A particle on a graph of eight sites and eight bonds with one lead

A particle hops with amplitude −1 along the bonds 1–2, 2–3, 3–4, 3–5, 4–6, 5–7, 6–8, 7–8, and along semi-infinite chains: one at site 5. The graph's sites have energies ε, and the chains' sites 0. Is the bottom of the spectrum, E₀, a bound state below the band edge −2?
  (a) ε = (1, 1, 0, 0, 0, 1, 1, 0)
  (b) ε = (0, −1, 0, 0, 0, 1, 1, 0)
  (c) ε = (2, 2, 2, 2, 1, 1, 1, 3)
  (d) ε = (−1, 0, 1, 0, 0, 0, −1, 0)

Bounds are rounded outwards (lower ones down, upper ones up). Percentages come from the rounded numbers as printed.

(a) No hopping is positive, so for any positive ψ, H minus the ratios Hψ/ψ is a sum of squares. The least ratio is therefore a lower bound, even if ψ is not normalizable. Let ψ change by a factor x with each step out along a chain, where the ratio is then −x − 1/x. With x = 8/11 and ψ = (4, 10, 27, 18, 29, 10, 13, 11), Hψ on the graph is
  4 − 10 = −6, 10 − 4 − 27 = −21, −10 − 18 − 29 = −57, −27 − 10 = −37, −27 − 13 − 232/11 = −672/11, 10 − 18 − 11 = −19, 13 − 29 − 11 = −27, −10 − 13 = −23
The least ratio is −19/9 there and −185/88 outside, so E₀ ≥ −19/9 ≥ −2.1112.

For an upper bound, take x = 3/4 and ψ = (1, 3, 8, 5, 9, 3, 4, 3). A chain at site i has the amplitudes ψᵢx, ψᵢx², …, which add ψᵢ²x²/(1 − x²) to the squared norm and −2ψᵢ²x/(1 − x²) to the energy. Over the chains Σψᵢ² = 81, so ⟨H⟩ = [−2(3 + 24 + 40 + 72 + 15 + 36 + 9 + 12) + 1 + 9 + 9 + 16 − 81·(24/7)]/[214 + 81·(9/7)] = −4653/2227 ≤ −2.0893. As that is below −2, the particle binds.

Hence −2.1112 ≤ E₀ ≤ −2.0893, a gap of 25% of the trial state's binding energy (2.0893 − 2 = 0.0893). Numerically (uncertified) E₀ ≈ −2.0917, so the lower bound has 89% of the slack.

(b) With x = 5/9 and ψ = (12, 28, 26, 14, 19, 6, 8, 6), Hψ is
  −28, −28 − 12 − 26 = −66, −28 − 14 − 19 = −61, −26 − 6 = −32, −26 − 8 − 95/9 = −401/9, 6 − 14 − 6 = −14, 8 − 19 − 6 = −17, −6 − 8 = −14
The least ratio is −33/14 there and −106/45 outside, so E₀ ≥ −33/14 ≥ −2.3572.

For an upper bound, take x = 4/7 and ψ = (4, 9, 8, 4, 6, 2, 2, 2). Over the chains Σψᵢ² = 36, so ⟨H⟩ = [−2(36 + 72 + 32 + 48 + 8 + 12 + 4 + 4) − 81 + 4 + 4 − 36·(56/33)]/[225 + 36·(16/33)] = −6227/2667 ≤ −2.3348. As that is below −2, the particle binds.

Hence −2.3572 ≤ E₀ ≤ −2.3348, a gap of 6.7% of the trial state's binding energy (2.3348 − 2 = 0.3348). Numerically E₀ ≈ −2.3391, so the lower bound has 81% of the slack.

(c) With x = 1 and ψ = (1, 1, 2, 1, 3, 1, 2, 1), Hψ is
  2 − 1 = 1, 2 − 1 − 2 = −1, 4 − 1 − 1 − 3 = −1, 2 − 2 − 1 = −1, 3 − 2 − 2 − 3 = −4, 1 − 1 − 1 = −1, 2 − 3 − 1 = −2, 3 − 1 − 2 = 0
The least ratio is −4/3 there and −2 outside, so E₀ ≥ −2. So nothing binds below the band. Long waves on a chain approach −2, so E₀ = −2.

(d) With x = 3/5 and ψ = (5, 7, 11, 9, 20, 10, 25, 15), Hψ is
  −5 − 7 = −12, −5 − 11 = −16, 11 − 7 − 9 − 20 = −25, −11 − 10 = −21, −11 − 25 − 12 = −48, −9 − 15 = −24, −25 − 20 − 15 = −60, −10 − 25 = −35
The least ratio is −12/5 there and −34/15 outside, so E₀ ≥ −12/5 = −2.4.

For an upper bound, take x = 5/9 and ψ = (1, 1, 2, 2, 4, 2, 5, 3). Over the chains Σψᵢ² = 16, so ⟨H⟩ = [−2(1 + 2 + 4 + 8 + 4 + 20 + 6 + 15) − 1 + 4 − 25 − 16·(45/28)]/[64 + 16·(25/56)] = −587/249 ≤ −2.3574. As that is below −2, the particle binds.

Hence −2.4 ≤ E₀ ≤ −2.3574, a gap of 12% of the trial state's binding energy (2.3574 − 2 = 0.3574). Numerically E₀ ≈ −2.3637, so the lower bound has 85% of the slack.